A correlation in the four-state Potts antiferromagnet on the dual bow-tie lattice

The infinite dual bow-tie lattice has sites A, B and C in each cell (x,y). The bonds are A–B, A–B(1,0), A–C(0,−1), B–C, B–C(−1,0) and their translates, where a bare letter means cell 0. Each site has one of the colours a, b, c, d, and δᵢⱼ is 1 for equal colours and 0 otherwise. The Boltzmann weight has a factor (2/5)^δᵢⱼ for each bond. Bound ⟨δᵢⱼ⟩ on sites B and C(−1,0), averaged over the lattice's symmetries, in any periodic Gibbs state.

Bounds are rounded outwards (lower ones down, upper ones up), and the gaps between them come from the printed numbers.

Averaging over lattice symmetries and permuting the colours keeps a state Gibbs. In a Gibbs state any finite set of free sites has Boltzmann probabilities given its boundary (the Dobrushin–Lanford–Ruelle equations), but the boundary's distribution is unknown. So any quantity's average lies between its least and greatest conditional mean, and terms that average to zero by symmetry may be added to it first. The tables give these conditional means, with one boundary state for each distinct row of means, and in each ⟨X⟩ is the wanted average.

Let site 0 = A be free, with the boundary 1 = B, 2 = B(1,0), 3 = C(0,−1). Take X = (δ₀₁ + δ₀₂)/2.
boundary | odds a:b:c:d | X
aaa | 8:125:125:125 | 8/383
aab | 4:10:25:25 | 1/16
aba | 4:10:25:25 | 7/64
abc | 2:2:2:5 | 2/11
X is least at aaa, so ⟨X⟩ ≥ 8/383. X is greatest at abc, so ⟨X⟩ ≤ 2/11.

Let sites 0 = C(0,−1) and 1 = A be free, with the boundary 2 = B(0,−1), 3 = B(1,−1), 4 = B, 5 = B(1,0). Take X = (δ₀₂ + δ₀₃ + δ₁₄ + δ₁₅)/4.
boundary | X
aaaa | 0.060
aaab | 0.104
aabb | 256/5371
aabc | 86/959
abab | 64/403
abac | 1/7
abcd | 11/86
X is least at aabb, so ⟨X⟩ ≥ 256/5371. X is greatest at abab, so ⟨X⟩ ≤ 64/403.

Let sites 0 = A, 1 = B and 2 = C be free, with the boundary 3 = B(1,0), 4 = C(0,−1), 5 = A(−1,0), 6 = C(−1,0), 7 = A(0,1). Take X = (δ₀₁ + δ₁₂)/2 and Y = (δ₀₃ + δ₁₅ + δ₁₆ + δ₂₃)/4. By symmetry ⟨X⟩ = ⟨Y⟩.
boundary | X | Y | X − (1/7)(X − Y) | X − (1/13)(X − Y)
aaaaa | 0.1466 | 0.0653 | 0.135 | 0.140
aaaab | 0.140 | 0.089 | 0.133 | 0.136
aaaba | 0.1302 | 0.1091 | 0.127 | 0.129
aaabb | 0.1364 | 0.1373 | 0.137 | 0.136
aaabc | 0.124 | 0.128 | 0.125 | 0.124
aabba | 0.1023 | 0.0452 | 0.0941 | 0.098
aabbb | 0.116 | 0.071 | 0.110 | 0.113
aabbc | 0.1026 | 0.0655 | 0.097 | 0.100
aabca | 0.0963 | 0.0839 | 0.0945 | 0.095
aabcb | 0.1061 | 7/64 | 0.107 | 0.106
aabcd | 0.0955 | 0.1018 | 0.096 | 0.096
abaab | 0.129 | 0.113 | 0.127 | 0.128
abaac | 0.1353 | 0.1136 | 0.132 | 0.134
ababb | 0.1399 | 0.1660 | 0.144 | 0.14191
ababc | 0.131 | 0.157 | 0.135 | 0.133
abacb | 0.113 | 0.147 | 0.118 | 0.116
abacd | 0.120 | 0.148 | 0.124 | 0.122
abbbb | 0.129 | 0.098 | 0.125 | 0.127
abbbc | 0.1165 | 0.0919 | 0.113 | 0.115
abbcb | 0.113 | 0.136 | 0.116 | 0.115
abbcc | 0.116 | 0.135 | 0.119 | 0.117
abbcd | 77/731 | 11/86 | 0.109 | 0.107
abccb | 0.0983 | 0.0862 | 0.097 | 0.097
abccd | 43/415 | 0.087 | 0.101 | 0.102
abcdb | 34/379 | 0.120 | 0.0940 | 0.092
X − (1/7)(X − Y) is least at abcdb, so ⟨X⟩ ≥ 0.0940. X − (1/13)(X − Y) is greatest at ababb, so ⟨X⟩ ≤ 0.1420.

Using every such identity gives a linear program for the boundary states' probabilities. Each row below adds one set of free sites, which replaces any that it contains. Gaps are relative to |⟨δᵢⱼ⟩ − 1/4|, the distance from random states, which is 0.138 at the last row's midpoint.
region added | unknowns | ⟨δᵢⱼ⟩ ≥ | ⟨δᵢⱼ⟩ ≤ | gap | time
each single site | 13 | 0.020 | 0.182 | 117% | 0.01 s
C(0,−1), A | 18 | 0.047 | 0.159 | 81% | <0.01 s
A, B | 60 | 0.097 | 0.144 | 34% | 0.03 s
A, B, C | 40 | 0.099 | 0.138 | 28% | 0.02 s
A, A(1,0), B(1,0) | 147 | 0.103 | 0.128 | 18% | 0.1 s
A, B, C, B(1,0) | 183 | 0.103 | 0.125 | 16% | 0.2 s
A, C, A(1,0), B(1,0), C(1,0) | 143 | 0.104 | 0.120 | 12% | 0.8 s

In row 5, the range is [0.089, 0.147] from one region and its own symmetries alone, the same with identities between single sites and [0.102, 0.129] with those between pairs. With the weight (2/5)^(δᵢⱼ) changed to w^(δᵢⱼ), row 5 gives [0.034, 0.064] at w = 1/6, [0.057, 0.089] at w = 1/4, [0.161, 0.173] at w = 3/5 and [0.198, 0.203] at w = 3/4.